The total spin of the ground state of a Heisenberg magnet on a tree of six sites

Site i has spin sᵢ and spin vector Sᵢ (ħ = 1). How large can the total spin of a ground state be, and how much does a larger spin cost?
  (a) H = 2S₁·S₂ + 2S₂·S₃ + S₃·S₄ + 2S₃·S₅ + 2S₅·S₆, with all spins 1/2
  (b) H = 3S₁·S₂ + S₂·S₃ + 2S₃·S₄ + S₃·S₅ + 3S₅·S₆, with spin 1 on sites 1 and 6; 1/2 on sites 2, 3, 4 and 5

Bounds are rounded outwards (lower ones down, upper ones up). Percentages come from the rounded numbers as printed.

(a) First take 3a + 2b − 2c, where a = (1,2)(3,4)(5,6), b = (1,2)(3,5)(4,6), c = (1,4)(2,3)(5,6) are products of singlets (↑↓ − ↓↑)/√2. Between two of them, Sᵢ·Sⱼ is −3/4 or 3/4 times the overlap if their bonds link i to j in an odd or even number of steps, and otherwise 0. So
  ⟨a|H|a⟩ = (3/4)(−2 − 1 − 2) = −15/4
  ⟨a|b⟩ = 1/2, ⟨a|H|b⟩ = (3/8)(−2 − 1 − 2 − 2) = −21/8
  ⟨a|c⟩ = −1/2, ⟨a|H|c⟩ = (−3/8)(−2 − 2 − 1 − 2) = 21/8
  ⟨b|H|b⟩ = (3/4)(−2 − 2) = −3
  ⟨b|c⟩ = −1/4, ⟨b|H|c⟩ = (−3/16)(−2 − 2 − 1 − 2 − 2) = 27/16
  ⟨c|H|c⟩ = (3/4)(−2 − 2) = −3
and ⟨H⟩ = [9·(−15/4) + 12·(−21/8) − 12·(21/8) + 4·(−3) − 8·(27/16) + 4·(−3)]/[9 + 12·(1/2) − 12·(−1/2) + 4 − 8·(−1/4) + 4] = −537/124 ≤ −4.3306.

If the spins of two groups of sites add up to p ≥ q, the scalar product of their spin vectors is at least −q(p + 1). Two groups of sites whose spins add up to p and q have, at total spin S, a scalar product of at least [S(S+1) − p(p+1) − q(q+1)]/2. When a block's field μ equals one of its allowed values of S, S(S+1)/2 − μS is least there. A multiplet of spin 1 or more has a member with Σᵢ Sᵢᶻ ≥ 1. On it, write H as the sum of the left sides in
  (1/2)[S₁·S₂ − (S₁ + S₂)ᶻ] ≥ (1/2)[(2 − 2·(3/4))/2 − 1] = −3/8
  (1/2)[S₃·S₄ − (S₃ + S₄)ᶻ] ≥ −3/8
  (1/2)[S₅·S₆ − (S₅ + S₆)ᶻ] ≥ −3/8
  (3/2)S₂·(S₁ + S₃) ≥ −(3/2)·(1/2)·2 = −3/2
  (1/2)S₃·(S₂ + S₄ + S₅) ≥ −(1/2)·(1/2)·(5/2) = −5/8
  (3/2)S₅·(S₃ + S₆) ≥ −3/2
  (1/2)Σᵢ Sᵢᶻ ≥ 1/2
The shared terms add up: 1/2 + 3/2 = 2 for S₁·S₂, S₅·S₆, S₃·S₅; −1/2 + 1/2 = 0 for S₁ᶻ, S₂ᶻ, S₃ᶻ, S₄ᶻ, S₅ᶻ, S₆ᶻ; 1/2 + 1/2 = 1 for S₃·S₄; 3/2 + 1/2 = 2 for S₂·S₃. So its energy is at least −17/4 = −4.25.

Every ground state therefore has spin 0, and reaching spin 1 costs at least −17/4 + 537/124 = 5/62 ≥ 0.0806. Numerically (uncertified) the two energies are −4.352 and −3.759, so that is 14% of the true cost.

(b) First take the state with
  S₁ and S₂ coupled to spin 1/2 up, with scalar product −1 and ⟨S₁ᶻ⟩ = 2/3, ⟨S₂ᶻ⟩ = −1/6
  S₅ and S₆ coupled to spin 1/2 up, with scalar product −1 and ⟨S₅ᶻ⟩ = −1/6, ⟨S₆ᶻ⟩ = 2/3
  the singlet S₃·S₄ = −3/4
The moments follow from a rule: if spins p and q are coupled to total spin S with Sᶻ = S, the first has the mean z component [S(S+1) + p(p+1) − q(q+1)]/(2S + 2). A bond between separate factors of the state gives ⟨Sᵢᶻ⟩⟨Sⱼᶻ⟩. This gives ⟨H⟩ = 3·(−1) + 2·(−3/4) + 3·(−1) = −15/2 = −7.5.

A multiplet of spin 2 or more has a member with Σᵢ Sᵢᶻ ≥ 2. On it, write H as the sum of the left sides in
  (2/3)S₁·S₂ ≥ −(2/3)·(1/2)·2 = −2/3
  (4/3)[S₁·S₂ − (3/2)(S₁ + S₂)ᶻ] ≥ (4/3)[(15/4 − 2 − 3/4)/2 − 9/4] = −7/3
  2[S₃·S₄ − (S₃ + S₄)ᶻ] ≥ 2[(2 − 2·(3/4))/2 − 1] = −3/2
  (2/3)S₅·S₆ ≥ −2/3
  (4/3)[S₅·S₆ − (3/2)(S₅ + S₆)ᶻ] ≥ (4/3)[(15/4 − 3/4 − 2)/2 − 9/4] = −7/3
  S₂·(S₁ + S₃) ≥ −(1/2)·(5/2) = −5/4
  S₅·(S₃ + S₆) ≥ −5/4
  2Σᵢ Sᵢᶻ ≥ 4
Here 2/3 + 4/3 + 1 = 3 for S₁·S₂, S₅·S₆; −(4/3)·(3/2) + 2 = 0 for S₁ᶻ, S₂ᶻ, S₅ᶻ, S₆ᶻ; −2 + 2 = 0 for S₃ᶻ, S₄ᶻ. So its energy is at least −6.

Every ground state therefore has spin at most 1, and reaching spin 2 costs at least −6 + 15/2 = 3/2 = 1.5. Numerically the two energies are −7.585 and −5.797, so that is 84% of the true cost.